Two unequal rooms joined by three doors

The hard box 0 < x < 14, 0 < y < 11 has a thin hard wall at x = 8, open for 0 < y < 2, 3 < y < 4 and 9 < y < 10. Bound the lowest levels of the continuum −∇².

Bounds, including those on the lowest level's shift, are rounded outwards (lower ones down, upper ones up). Gaps, percentages and the shift come from the printed numbers.

Without the wall, the first levels are 317π²/23716 = 0.1319 and 170π²/5929 = 0.2830. With the doors shut, the first is 185π²/7744 = 0.2357795. At energy E, the mode sin qy with q = mπ/11 has κ = √(q² − E), and with unit value at the wall and zero at both ends, its slope drops there by D = κ(coth 8κ + coth 6κ).

Weinstein's method lowers the levels by relaxing ψ = 0 on the wall to the single condition ∫gψ dy = 0. Take g = 7 on (2, 2.25), 4 on (2.25, 2.75), 10 on (2.75, 3), 12 on (4, 4.25), 5 on (4.25, 8.75), 3 on (8.75, 9), 3 on (10, 10.25) and 1 on (10.25, 11), so that G = ∫g sin qy dy = [7 cos(2q) − 3 cos(9q/4) + 6 cos(11q/4) − 10 cos(3q) + 12 cos(4q) − 7 cos(17q/4) − 2 cos(35q/4) − 3 cos(9q) + 3 cos(10q) − 2 cos(41q/4) − cos(11q)]/q. At E = 0.233:

m | κ | D | G | G²/D ≤
1 | 0.389144i | −14.052 | 27.7332 | −54.73
2 | 0.3054 | 0.6315 | −2.079 | 6.85
3 | 0.7079 | 1.416 | −1.911 | 2.58
4 | 1.0354 | 2.071 | 1.238 | 0.75
5 | 1.344 | 2.688 | −2.731 | 2.78
6 | 1.644 | 3.288 | 0.062 | 0.01
7 | 1.940 | 3.880 | −3.407 | 3.00
8 | 2.233 | 4.466 | −5.487 | 6.75
9 | 2.5247 | 5.049 | 0.608 | 0.08
10 | 2.815 | 5.630 | 0.275 | 0.02

The later terms add at most 22.83, for a total of at most −9.08. A negative total means that the constraint removes the one level below E, so λ₁ ≥ 0.233. From above, let ψ solve −∇²ψ = Eψ in each room. Across the doors it is piecewise linear, with 0 at the ends and 3 at 1, 4 at 1.5, 6 at 3.5 and 3 at 9.5. Its transform is F = [sin(q) + 10 sin(3q/2) − 8 sin(2q) − 12 sin(3q) + 24 sin(7q/2) − 12 sin(4q) − 6 sin(9q) + 12 sin(19q/2) − 6 sin(10q)]/q². At E = 0.235:

m | κ | D | F | F²D ≤
1 | 0.39170527i | −49.65 | 4.4994 | −1005
2 | 0.3021 | 0.6256 | 4.101 | 11
3 | 0.7065 | 1.413 | 5.151 | 38
4 | 1.0344 | 2.069 | −0.002 | 1
5 | 1.343 | 2.686 | 1.957 | 11
6 | 1.6436 | 3.287 | 1.389 | 7
7 | 1.9395 | 3.879 | 4.099 | 66
8 | 2.233 | 4.466 | 4.161 | 78
9 | 2.5243 | 5.049 | 0.422 | 1
10 | 2.8146 | 5.629 | −0.767 | 4

The later terms add at most 374, for a total of at most −414. This has the sign of ∫|∇ψ|² − Eψ², so λ₁ ≤ 0.235. With several functions of each kind the sums become matrices, whose negative eigenvalues count the levels. The first row below starts afresh, with a constant g on each piece of wall and a single hat function in each door, and later rows subdivide these, most finely near the wall's tips.

functions g, ψ | λ₁ | λ₂ | λ₃ | λ₄ | λ₁'s gap/shift | time
3, 3 | 0.2326 to 0.2346 | 0.3476 to 0.3528 | 0.449 to 0.478 | 0.552 to 0.595 | 110% | 0.2 s
13, 9 | 0.23376 to 0.23419 | 0.3509 to 0.3520 | 0.4756 to 0.4769 | 0.5894 to 0.5921 | 24% | 0.2 s
26, 20 | 0.23391 to 0.23402 | 0.3513 to 0.3516 | 0.4762 to 0.4766 | 0.5907 to 0.5914 | 6.1% | 0.4 s
55, 47 | 0.2339567 to 0.2339660 | 0.3514 to 0.3515 | 0.4763 to 0.4765 | 0.5910 to 0.5911 | 0.51% | 0.8 s

The shift of λ₁ from the shut room is 0.001813 to 0.001823, and the table divides by the first. That is 1.7% of what removing the wall would give, with 36% of it open.